The Hartree–Fock weight in cysteine, from energy moments

Cysteine, C₃H₇NO₂S, has the SMILES NC(CS)C(=O)O, whose order numbers its heavy atoms. The conformer taken has these (x, y, z) in Å: N1 (−0.14, −1.42, 0.27), C2 (0.35, −0.06, 0.04), C3 (−0.23, 0.90, 1.08), S4 (0.32, 0.52, 2.73), C5 (0.13, 0.50, −1.37), O6 (0.05, 1.68, −1.65), O7 (0.05, −0.48, −2.31), H on N1 (0.36, −2.08, −0.33), H on N1 (−1.12, −1.48, −0.01), H on C2 (1.44, −0.08, 0.18), H on C3 (−1.32, 0.88, 1.02), H on C3 (0.09, 1.92, 0.86), H on S4 (0.04, −0.79, 2.66), H on O7 (−0.05, −0.02, −3.17). Ĥ is the Coulomb Hamiltonian of 42 electrons (22 more are frozen) in 22 orbitals: 12a² 13a² 14a² 15a² 16a² 17a² 18a² 19a² 20a² 21a² 22a² 23a² 24a² 25a² 26a² 27a² 28a² 29a² 30a² 31a² 32a² of Hartree–Fock (RHF) in cc-pVDZ, and the lowest of the 14 virtual combinations closest to the STO-3G space. Its rounded integrals define a finite-basis problem, not the continuum one. Energies are in mEh, with totals counted from E(RHF) = −719.424 Eh. The Fock levels are 12a −1472 (45% on O7), 13a −1369 (46% on O6), 14a −1213 (47% on N1), 15a −1063 (31% on C3), 16a −965 (24% on S4), 17a −862 (25% on S4), 18a −800 (30% on H), 19a −714 (39% on O7), 20a −703, 21a −696 (28% on N1), 22a −632 (33% on O7), 23a −617, 24a −601 (34% on O7), 25a −570, 26a −535 (34% on H), 27a −514 (32% on H), 28a −492 (53% on O6), 29a −484 (54% on O6), 30a −448 (62% on S4), 31a −413 (58% on N1), 32a −350 (92% on S4) and 33a 237 (60% on C5). Percentages are uncertified weights of orbitals on atoms (all H together) and, below, of vectors in excitations i → a of the RHF determinant (only the largest are listed).

ψ is the lowest of 253 ¹A states (in C₁), with energy E₀. Bound w = |⟨Φ|ψ⟩|², for the RHF determinant Φ, from its Lanczos coefficients a_k (diagonal) and b_k, which encode its energy moments, and a sharp floor under the second level. Bounds are rounded outwards. Widths are taken from the printed bounds; other table entries, intermediate steps and diagnostics use unrounded values.

As exceptions, (V/D)², the share of the variance and the share of the slack come from the printed numbers.

The second ¹A level (38% 31a → 33a), rounded down, is β = 243. A verified Cholesky factorization of Ĥ − β plus a rank-one term proves that only ψ lies below it (this step needs the whole matrix, and is not timed below). So w is Φ's whole weight below 243. These are the heaviest excitations in ψ, each with the norm V and mean energy D of its part of ĤΦ, and the first-order weight (V/D)² (all uncertified):
excitation | coupling V | energy D | (V/D)² | weight in ψ
29a² → 33a² | 77 | 932 | 0.0068 | 0.0064
28a 29a → 33a² | 56 | 944 | 0.0035 | 0.0036
22a 29a → 33a² | 46 | 1147 | 0.0016 | 0.0028
22a² → 33a² | 53 | 1342 | 0.0016 | 0.0017
29a → 33a | 0 | – | 0 | 0.0011

Their V² make up 55% of the variance, b₁² = 159.42². With a₁ = 0, Cantelli's inequality gives w ≥ 243²/(243² + 159.42²) ≈ 0.699. Next, a₂ = 1328.63, so the Ritz values are 664.315 ∓ √(664.315² + 159.42²) = −18.86 and 1347.49. As E₀ is below the first, averaging (Ĥ − 1347.49)² in Φ gives w ≤ (159.42² + 1347.49²)/1366.35² ≈ 0.987 (Gauss). For the other side, the pivots of the Lanczos matrix minus β start from d₁ = −243, with d₂ = 1328.63 − 243 + 159.42²/243 = 1190.2. Closing the chain with a* = β + b₂²/d₂ = 243 + 602.74²/1190.2 = 548.2 makes β an eigenvalue, with the levels −34.4, 243 and 1668.2 (Gauss–Radau) and the lowest eigenvector (1, −0.2156, 0.2230). No spectrum with these moments has less weight below β (Chebyshev–Markov–Stieltjes), so w ≥ 1/(1 + 0.2156² + 0.2230²) ≈ 0.912.

Repeating this for 8 steps (0.8 ms to find a_k and b_k), the lowest levels also enclose E₀ (Lehmann, Ritz). The last column uses the uncertified w = 0.97704:
k | a_k | b_k | d_k | a* | E₀ ≥ | E₀ ≤ | w ≥ | w ≤ | width/(1 − w)
1 | 0 | 159 | −243 | 138 | −104.6 | 0 | 0.699 | 1 | 13
2 | 1329 | 603 | 1190 | 548 | −34.4 | −18.8 | 0.912 | 0.987 | 3.3
3 | 2108 | 708 | 1559 | 564 | −23.8 | −21.5 | 0.966 | 0.981 | 0.65
4 | 1535 | 849 | 971 | 985 | −22.80 | −22.10 | 0.9733 | 0.9787 | 0.24
5 | 2039 | 829 | 1053 | 895 | −22.52 | −22.31 | 0.9755 | 0.9776 | 0.091
6 | 1988 | 416 | 1093 | 401 | −22.393 | −22.370 | 0.97684 | 0.97710 | 0.011
7 | 1467 | 598 | 1066 | 578 | −22.3796 | −22.3758 | 0.977002 | 0.977053 | 0.0022
8 | 1354 | 571 | 776 | 663 | −22.3779 | −22.3769 | 0.977027 | 0.977040 | 0.00057

At k = 3, 74% of the slack is in the lower bound, whose spectrum puts 0.018 at 243. The true second level has 1.2×10⁻⁷, and the heaviest excited levels have 0.0043 at 432 (66% 29a → 33a), 0.0010 at 579 (30% 22a → 33a) and 0.0081 at 1057 (18% 22a 29a → 33a²), uncertified. Lowering β to 110 or 31 would leave w ≥ 0.936 or 0.778. Knowing E₀ = −22.38 would give Eckart's w ≥ 243/265.38 ≈ 0.915, and Gordon's w ≤ 1/(1 + (22.38/159.42)²) ≈ 0.981, and then [0.968, 0.979] at k = 2, [0.9754, 0.9774] at k = 3 and [0.97648, 0.97710] at k = 4.

Varying C2–C5 (moving its two sides rigidly), with new orbitals each time:
C2–C5 | b₁ | a₂ | b₂ | β | w ≥ (Cantelli) | w at k = 2 | w later | heaviest excitation
1.30 Å | 153 | 1372 | 612 | 250 | 0.727 | [0.923, 0.988] | [0.9765, 0.9812] at k = 4 | 0.42% 28a 29a → 33a²
1.53 Å | 159 | 1329 | 603 | 243 | 0.699 | [0.912, 0.987] | [0.9755, 0.9776] at k = 5 | 0.64% 29a² → 33a²
1.80 Å | 163 | 1315 | 595 | 237 | 0.679 | [0.906, 0.986] | [0.9744, 0.9765] at k = 5 | 1.1% 29a² → 33a²
2.10 Å | 152 | 1055 | 531 | 340 | 0.832 | [0.933, 0.981] | [0.9655, 0.9694] at k = 4 | 0.65% 31a 32a → 33a²
2.40 Å | 155 | 881 | 543 | 248 | 0.719 | [0.869, 0.972] | [0.9384, 0.9407] at k = 6 | 3.1% 32a² → 33a²